Order of two Bloch levels at X in an orthorhombic lattice with space group Pccm

A particle in the infinite continuum has H = −∇² + V, with

V = 0.4 C₁ − 0.6 C₂ − 0.3 C₃
C₁ = cos x
C₂ = cos x cos y
C₃ = sin x sin 2y cos z

The coordinates are the phases bᵢ·r of the cell's reciprocal basis, so ∇² = ∂x² + 0.75∂y² + 1.25∂z², with energies in units of ħ²b₁²/2m. Reciprocal vectors G = (h, j, l) have integer entries, and |G|² = h² + 0.75j² + 1.25l².

At Bloch vector k = (1/2, 0, 0), sector A is even under (x, y, z) → (x, y, −z), and odd under (−x, y, z + π) and (−x, −y, z). Sector B is even under (−x, y, z + π), (x, −y, z + π) and (−x, −y, −z). Bound their lowest levels, E_A and E_B, and Δ = E_B − E_A.

Bounds are rounded outwards (lower ones down, upper ones up), and each term in a sum's upper bound is rounded up. Percentages and bounds on Δ come from the printed numbers.

Term by term V ≥ −(0.4×1 + 0.6×1 + 0.3×1) = −1.3, and subdividing the cell proves V ≥ v = −1.01.

Sector A has symmetrized waves of kinetic energy 0.25, 1, 2.25, …, of which six are needed.

function | kinetic energy t | mean square
f₁ = sin(x/2) | 0.25 | 1/2
f₂ = sin(x/2) cos y | 1 | 1/4
f₃ = sin(3x/2) | 2.25 | 1/2
f₄ = sin(3x/2) cos y | 3 | 1/4
f₅ = cos(x/2) sin 2y cos z | 4.5 | 1/8
f₆ = cos(3x/2) sin 2y cos z | 6.5 | 1/8

C₁f₁ = −(1/2) f₁ + (1/2) f₃
C₂f₁ = −(1/2) f₂ + (1/2) f₄
C₃f₁ = (1/2) f₅ − (1/2) f₆
Vf₁ = −0.2 f₁ + 0.3 f₂ + 0.2 f₃ − 0.3 f₄ − 0.15 f₅ + 0.15 f₆

So f₁ has energy θ = 0.25 − 0.2 = 0.05, and squared couplings (after normalization) w₂ = 0.3²/2 = 0.045, w₃ = 0.2² = 0.04, w₄ = 0.3²/2 = 0.045, w₅ = 0.15²/4 = 0.005625 and w₆ = 0.15²/4 = 0.005625. W = V − v is nonnegative with mean 0.81 in f₁, so Cauchy–Schwarz gives W ≥ |Wf₁⟩⟨Wf₁|/⟨f₁, Wf₁⟩ (Aronszajn). This rank-one term lifts the lowest level of −∇² + v from −0.76 to at least E, for any E between that and the next level, −0.01, at which Σ w/(t + v − E) ≤ 0.81²/(E + 0.76) − 0.81. At E = −0.18 the left side is 0.045/0.17 + 0.04/1.42 + 0.045/2.17 + 0.005625/3.67 + 0.005625/5.67 ≤ 0.265 + 0.029 + 0.021 + 0.002 + 0.001 = 0.318 and the right is at least 0.321, so E_A ≥ −0.18. V averages −0.2 in f₂, so f₁ + u f₂ has energy (0.05 + 0.3 u + 0.4 u²)/(1 + 0.5 u²), and u = −0.37 gives E_A ≤ 0.00.

Sector B starts at t = 0.25, 1, 2.25, …, of which six are needed.

function | t | mean square
g₁ = cos(x/2) | 0.25 | 1/2
g₂ = cos(x/2) cos y | 1 | 1/4
g₃ = cos(3x/2) | 2.25 | 1/2
g₄ = cos(3x/2) cos y | 3 | 1/4
g₅ = sin(x/2) sin 2y cos z | 4.5 | 1/8
g₆ = sin(3x/2) sin 2y cos z | 6.5 | 1/8

C₁g₁ = (1/2) g₁ + (1/2) g₃
C₂g₁ = (1/2) g₂ + (1/2) g₄
C₃g₁ = (1/2) g₅ + (1/2) g₆
Vg₁ = 0.2 g₁ − 0.3 g₂ + 0.2 g₃ − 0.3 g₄ − 0.15 g₅ − 0.15 g₆

Here θ = 0.25 + 0.2 = 0.45, and w₂ = 0.3²/2 = 0.045, w₃ = 0.2² = 0.04, w₄ = 0.3²/2 = 0.045, w₅ = 0.15²/4 = 0.005625 and w₆ = 0.15²/4 = 0.005625. Now W has mean 1.21, and E = −0.07 lies between −0.76 and −0.01. The sum is 0.045/0.06 + 0.04/1.31 + 0.045/2.06 + 0.005625/3.56 + 0.005625/5.56 ≤ 0.750 + 0.031 + 0.022 + 0.002 + 0.002 = 0.807, against 1.21²/0.69 − 1.21 ≥ 0.911, so E_B ≥ −0.07. V averages 0.2 in g₂, so g₁ + u g₂ has energy (0.45 − 0.3 u + 0.6 u²)/(1 + 0.5 u²), and u = 0.37 gives E_B ≤ 0.40.

So far −0.07 ≤ Δ ≤ 0.58, which leaves the order open. Now let P project on a sector's n functions of least kinetic energy, listed above or not. Ritz's upper bound ignores the rest. Schur's lower bound keeps the couplings to them, but lowers V to −1.01 among them. Aronszajn's lowers W = V + 1.01 ≥ 0 to WP(PWP)⁻¹PW, and also bounds the second level, which Temple's inequality needs.

sector | n | Ritz (upper) | Schur | Aronszajn | Temple | (upper − best lower)/splitting | time
A | 1 | 0.05 | −0.22 | −0.18 | −0.82 | 54% | 5 ms
A | 4 | −0.033 | −0.070 | −0.066 | −0.129 | 7.7% | 5 ms
A | 10 | −0.0570 | −0.0588 | −0.0588 | −0.0681 | 0.42% | 5 ms
A | 22 | −0.058459 | −0.058510 | −0.058509 | −0.059012 | 0.012% | 7 ms
A | 49 | −0.05850524 | −0.05850535 | −0.05850535 | −0.05850745 | 2.6×10⁻⁵% | 11 ms
B | 1 | 0.45 | −0.11 | −0.07 | −11.63 | 121% | 14 ms
B | 4 | 0.384 | 0.363 | 0.363 | 0.328 | 4.9% | 5 ms
B | 10 | 0.3710 | 0.3696 | 0.3697 | 0.3621 | 0.30% | 5 ms
B | 22 | 0.369924 | 0.369890 | 0.369890 | 0.369522 | 0.0079% | 6 ms
B | 49 | 0.36989419 | 0.36989408 | 0.36989408 | 0.36989200 | 2.6×10⁻⁵% | 11 ms

Hence 0.42839932 ≤ Δ ≤ 0.42839954, and A is lower. Among all the levels at this k (uncertified), E_A is band 1 and E_B is band 2.

First-order perturbation theory gives Δ = 0.4. Second order gives 0.05 − 0.045/0.75 − 0.04/2 − 0.045/2.75 − 0.005625/4.25 − 0.005625/6.25 ≈ −0.0486 for A, which is provably too high, by about 2.3% of |Δ|. For B it gives 0.45 − 0.045/0.75 − 0.04/2 − 0.045/2.75 − 0.005625/4.25 − 0.005625/6.25 ≈ 0.3514, which is provably too low, by about 4.3% of |Δ|.

Against E_A ≈ −0.058505, at n = 10 the Ritz value, −0.057087, is 0.001418 too high and the Schur bound, −0.058755, is 0.000250 too low. The omitted part of the state has mean kinetic energy 6.7 and mean potential −0.03 (uncertified), where the bound assumes −1.01. Giving every omitted function the least of their kinetic energies, 6, makes the Schur bound −0.058988, which multiplies its error by 1.9. Using the floor −1.3 instead makes the Schur bound −0.058845, which multiplies its error by 1.4.